One proton and four neutrons in the 0d5/2 shell with a delta force: bounds on the lowest T = 3/2 level

One proton and four neutrons occupy one j = 5/2 orbit, a finite basis of 12 states, as in the simplest model of ²¹F on a ¹⁶O core. In MeV,
H = −2 n₀ − 0.54 n₁ − 0.46 n₂ − 0.3 n₃ − 0.19 n₄ − 0.48 n₅,
where n_J counts the pairs of angular momentum J = 0, …, 5 (isospin 1 for even J, 0 for odd). The pair energies are those of an attractive contact force whose spin-triplet strength is 0.5 times its singlet strength, scaled and rounded. Bound E, the lowest of the eleven levels with isospin T = 3/2 and any total spin I.

After allowing for any numerical error, bounds are rounded outwards (lower ones down, upper ones up), and the certificate's collected terms down. Gaps and percentages come from the printed numbers.

⟨H⟩ depends only on the mean n_J ≥ 0, so minimizing it under any conditions that every state obeys bounds E from below. There are 5·4/2 = 10 pairs, so E ≥ 10·(−2) = −20. Written as a sum over pairs, T² fixes Y = n₀ + n₂ + n₄ at T(T + 1)/2 + 3·5·3/8 = 15/2. These sum rules give −16.35, at n₀ = 15/2 and n₁ = 5/2.

The square of the rank-k multipole operator (k = 1, …, 5) can't be negative. Recoupled into pairs, it is G_k = 5 + 2 Σ R_k(J) n_J ≥ 0, with R_k(J) = −6(−1)^J{5/2 5/2 J; 5/2 5/2 k} (a 6j symbol). The isovector one (k ≥ 1) is G′_k = 15 + 2 (Σ_(J even) − 3 Σ_(J odd)) R_k(J) n_J ≥ 0. The SO(5) quasi-spin Casimir gives n₀ = [(5 − v)(13 − v)/4 + t(t + 1) − 15/4]/6 at seniority v and reduced isospin t. State counting allows (v, t) = (1, 1/2), (3, 3/2) and (3, 1/2), with n₀ = 3/2, 5/6 and 1/3, so 1/3 ≤ n₀ ≤ 3/2.

Of these 12 inequalities the minimum violates five. Each step imposes the violated one that raises the bound most. Only the closest runners-up are named, and bounds come from the unrounded minima.
1. Imposing n₀ ≤ 3/2 gives E ≥ −7.11, at n₀ = 3/2, n₁ = 5/2 and n₂ = 6. In its place, G₅ (which was −6.4) would give −10.40, G₁ (which was −14) would give −11.11 and G₃ (which was −12) would give −11.33.
2. G₁ = 5 − (70 n₀ + 62 n₁ + 46 n₂ + 22 n₃ − 10 n₄ − 50 n₅)/35 is −10.3 there. Imposing G₁ ≥ 0 gives E ≥ −6.57, at n₀ = 3/2, n₂ = 255/56, n₄ = 81/56 and n₅ = 5/2. In its place, G′₅ (which was −3.0) would give −7.07.
3. G₅ = 5 − (462 n₀ − 330 n₁ + 165 n₂ − 55 n₃ + 11 n₄ − n₅)/231 is −1.31 there. Imposing G₅ ≥ 0 gives E ≥ −6.35, at n₀ = 3/2, n₁ ≈ 0.475, n₂ ≈ 3.60, n₄ ≈ 2.40 and n₅ ≈ 2.02. In its place, G′₁ (which was −4.3) would give −6.41.
Now all 12 hold. For a certificate, subtract the conditions with rounded multipliers, collect terms, and give all 10 pairs the lowest coefficient:
H ≥ H − 1.25 (3/2 − n₀) − 0.0962 G₁ − 0.174 G₅ − 0.409 (Y − 15/2)
≥ −0.1585 − 0.6186 n₀ − 0.6182 n₁ − 0.6183 n₂ − 0.2810 n₃ − 0.6182 n₄ − 0.6182 n₅
≥ −0.1585 − 10·0.6186 ≥ −6.35.
Leaving out one group at a time, the linear program falls to −7.08 without seniority and to −7.07 without the odd-rank G_k, and can spare the G′_k or the even-rank G_k.

Trial states in this sector bound E from above. The one of seniority 1, with n_J ≈ 1.50, 0.36, 2.14, 0.83, 3.86, 1.31, gives E ≤ −5.78. The best T = 3/2 vector in 12 determinants (8 ms), with n_J ≈ 1.49, 0.42, 2.23, 0.69, 3.79, 1.39, gives E ≤ −5.81. The best vector's excess of 0.54 MeV over −6.35 comes from the certificate's terms (multiplier times value in the unrounded state), led by 0.3376·0.694 for n₃ (43%), 0.174·1.03 for G₅ (33%), 0.0962·1.00 for G₁ (18%) and 1.25·0.0149 for (3/2 − n₀) (3%). The other 3% is rounding and smaller terms.

For O of the form a†a†a† (T1) or a†a†a (T2), the three-body terms of O†O + OO† ≥ 0 cancel, which leaves 25 matrix conditions on the n_J, of size ≤ 6. Step 3 violates four, above all T2 at rank 7/2 and isospin 1/2. That one implies −74 n₀ + 233 n₁ − 25 n₂ + 186 n₃ + 37 n₄ − 56 n₅ ≥ 0, where step 3 has −115, and this cut alone gives −6.21. With all 25, a minimum (uncertified) has n_J ≈ 1.50, 0.78, 3.00, 0.00, 3.00, 1.72.
conditions | E ≥ | gap | time
sum rules | −16.35 | 609% | <1 ms
linear program | −6.35 | 31% | 1 ms
+ T1 | −6.29 | 28% | 20 ms
+ T2 | −6.20 | 23% | 40 ms
Gaps to the upper bound are shares of the 1.73 MeV of binding below −4.08, the mean energy of all T = 3/2 states. So −6.20 ≤ E ≤ −5.81 MeV, with the lower bound from the T2 row, whose own certificate isn't printed.

With one proton, other numbers of neutrons and the least isospin that each allows, the two lower bounds and the upper one are:
neutrons | levels | linear program | + T1, T2 | E ≤
2 | 9 | −3.26 | −3.26 | −3.09
3 | 13 | −4.36 | −4.21 | −3.78
4 | 11 | −6.35 | −6.20 | −5.81
5 | 5 | −7.24 | −6.88 | −6.46
6 | 1 | −8.69 | −8.69 | −8.51
The second difference E(3) + E(5) − 2E(4) is therefore between 0.53 and 2.16 MeV. So E(4) lies below the mean of its neighbours.